Certifying the spin gap of a nine-site piece of the triangular lattice in the Hubbard model

The sites, with one orbital each, lie on a triangular grid:

       1
 2   3   4   5
   6       7
     8   9

The 12 nearest-neighbour bonds are 2–3–4–5, 8–9, 1–3, 1–4, 2–6, 3–6, 4–7, 5–7, 6–8 and 7–9. The Hamiltonian is H = −Σ tᵢⱼhᵢⱼ + U Σ nᵢ↑nᵢ↓, where hᵢⱼ = Σσ (c†ᵢσ cⱼσ + h.c.) hops along a bond. The hopping tᵢⱼ is 0.3 on 2–3 and 4–5, and 1 on the other bonds, with U = 8.

For eight electrons in this finite lattice model, E(S) is the lowest energy with total spin S. Which spin lies lowest, and by how much?

Bounds are rounded outwards (lower ones down, upper ones up). Gaps and percentages come from the rounded numbers.

The one-electron levels are −2.593, −1.581, −1.449, −0.391, 0.432, 0.871, 1.056, 1.563 and 2.092, so eight free electrons close a shell below a gap of 0.823. Site by site, the frontier orbitals are (0.33, −0.51, 0.07, 0.07, −0.51, −0.22, −0.22, 0.36, 0.36) at −0.391 and (0, 0.55, −0.08, 0.08, −0.55, −0.21, 0.21, −0.38, 0.38) at 0.432. The table has the first four of the five possible spins.

S | multiplets | free electrons | E(S) ≤ (Lanczos vector)
0 | 5,292 | −12.03 | −5.320
1 | 7,560 | −11.21 | −5.053
2 | 2,700 | −8.89 | −4.267
3 | 315 | −6.25 | −3.436

The trial states suggest Δ = E(1) − E(0) ≈ 0.267, but a positive lower bound on Δ needs a lower bound on E(1) above −5.320. We minimize ⟨H⟩ over moments for which ⟨A†B⟩ is a positive semidefinite matrix, and verify the dual solution in interval arithmetic. The sector enters as ⟨A†Z⟩ = 0 for Z = Σnᵢ − 8 and the total Sᶻ − S and S⁺, which annihilate a multiplet's top state. Moments are averaged over the symmetry (2↔5, 3↔4, 6↔7, 8↔9). Rung 0 draws A and B from 1, cᵢσ, nᵢ, nᵢ↑nᵢ↓, cᵢ↑cᵢ↓ and the spins Sᵢ, and each later rung adds a family, all together with adjoints, spin-rotated images and i ↔ j.

rung | added | moments | seconds | E(0) ≥ | E(1) ≥ | Δ ≥ | Δ ≤
0 | – | 146 and 263 | 0.1 | −12.030 | −11.206 | −5.886 | 6.977
1 | nᵢ↓cᵢ↑ on the 9 sites | 202 and 375 | 0.1 | −6.411 | −6.211 | −0.891 | 1.358
2 | Sᶻᵢcⱼ↑ + S⁻ᵢcⱼ↓ on the 12 bonds | 487 and 979 | 1 | −5.757 | −5.553 | −0.233 | 0.704
3 | Sᶻᵢcₖ↑ + S⁻ᵢcₖ↓ on the 14 pairs i, k two bonds apart | 1079 and 2318 | 7.7 | −5.624 | −5.453 | −0.133 | 0.571
4 | three-site density matrices, ρ ⪰ 0 on the 17 connected triples | 1536 and 3400 | 24 | −5.521 | −5.306 | 0.014 | 0.468
5 | c†ᵢσ cⱼσ′ and cᵢσ cⱼσ′ on the 12 bonds | 1753 and 3986 | 26 | −5.520 | −5.303 | 0.017 | 0.467
6 | Sᵢ×Sⱼ on the 12 bonds | 1809 and 4202 | 31 | −5.519 | −5.296 | 0.024 | 0.466

Rung 4 is the first to prove Δ > 0, and the last bracket is 166% as wide as the expected gap. For the other spins, rung 2 without the condition on S⁺ gives E(S) ≥ −4.876 for all S ≥ 2. So the ground state is a singlet, and these bounds put every other spin at least 0.024 higher. The differences of each rung's two lower bounds, 0.200, 0.204, 0.171, 0.215, 0.217 and 0.223 from rung 1 on, are only estimates. At rung 2, a rotation-invariant mixture with only ⟨S²⟩ ≥ 2 has 487 moments and gives E(1) ≥ −5.768, a loss of 0.215. Keeping Sᶻ = 1 but dropping the condition on S⁺ gives −5.558, a loss of 0.005.

Some uncertified moments at rung 6, beside the symmetry-averaged trial states', are:

moment | S = 0, optimum | S = 0, trial | S = 1, optimum | S = 1, trial
⟨Sᶻ₁⟩ | 0.000 | 0.000 | 0.086 | 0.011
⟨Sᶻ₂⟩ | 0.000 | 0.000 | 0.309 | 0.344
⟨Sᶻ₃⟩ | 0.000 | 0.000 | −0.001 | −0.013
⟨Sᶻ₆⟩ | 0.000 | 0.000 | 0.007 | −0.041
⟨Sᶻ₈⟩ | 0.000 | 0.000 | 0.142 | 0.205
⟨h₁₃⟩ | 0.909 | 0.938 | 0.867 | 0.955
⟨h₂₃⟩ | 0.334 | 0.351 | 0.266 | 0.252
⟨h₂₆⟩ | 0.799 | 0.855 | 0.610 | 0.596
⟨h₃₄⟩ | 0.833 | 0.858 | 0.813 | 0.825
⟨h₃₆⟩ | 0.681 | 0.609 | 0.712 | 0.622
⟨h₆₈⟩ | 0.610 | 0.486 | 0.748 | 0.724
⟨h₈₉⟩ | 0.860 | 0.825 | 0.666 | 0.441
electrons per orbital at −0.391 | 1.323 | 1.335 | 1.106 | 1.065
electrons per orbital at 0.432 | 0.694 | 0.639 | 0.891 | 0.941
electrons per orbital at 0.871 | 0.359 | 0.364 | 0.436 | 0.371
electrons per orbital at 1.056 | 0.255 | 0.272 | 0.260 | 0.273

For other values of U the first rungs give these lower bounds on Δ.

U | E(0) ≤ | E(1) ≤ | difference | rung 1 | rung 2 | rung 3
−8 | −35.293 | −30.104 | 5.189 | 3.555 | 3.998 | 4.093
−2 | −16.285 | −14.905 | 1.380 | 0.965 | 1.068 | 1.105
1 | −10.396 | −9.736 | 0.660 | 0.554 | 0.608 | 0.623
2 | −9.071 | −8.523 | 0.548 | 0.218 | 0.401 | 0.440
4 | −7.197 | −6.787 | 0.410 | −0.360 | 0.080 | 0.153
16 | −4.027 | −3.869 | 0.158 | −1.121 | −0.374 | −0.256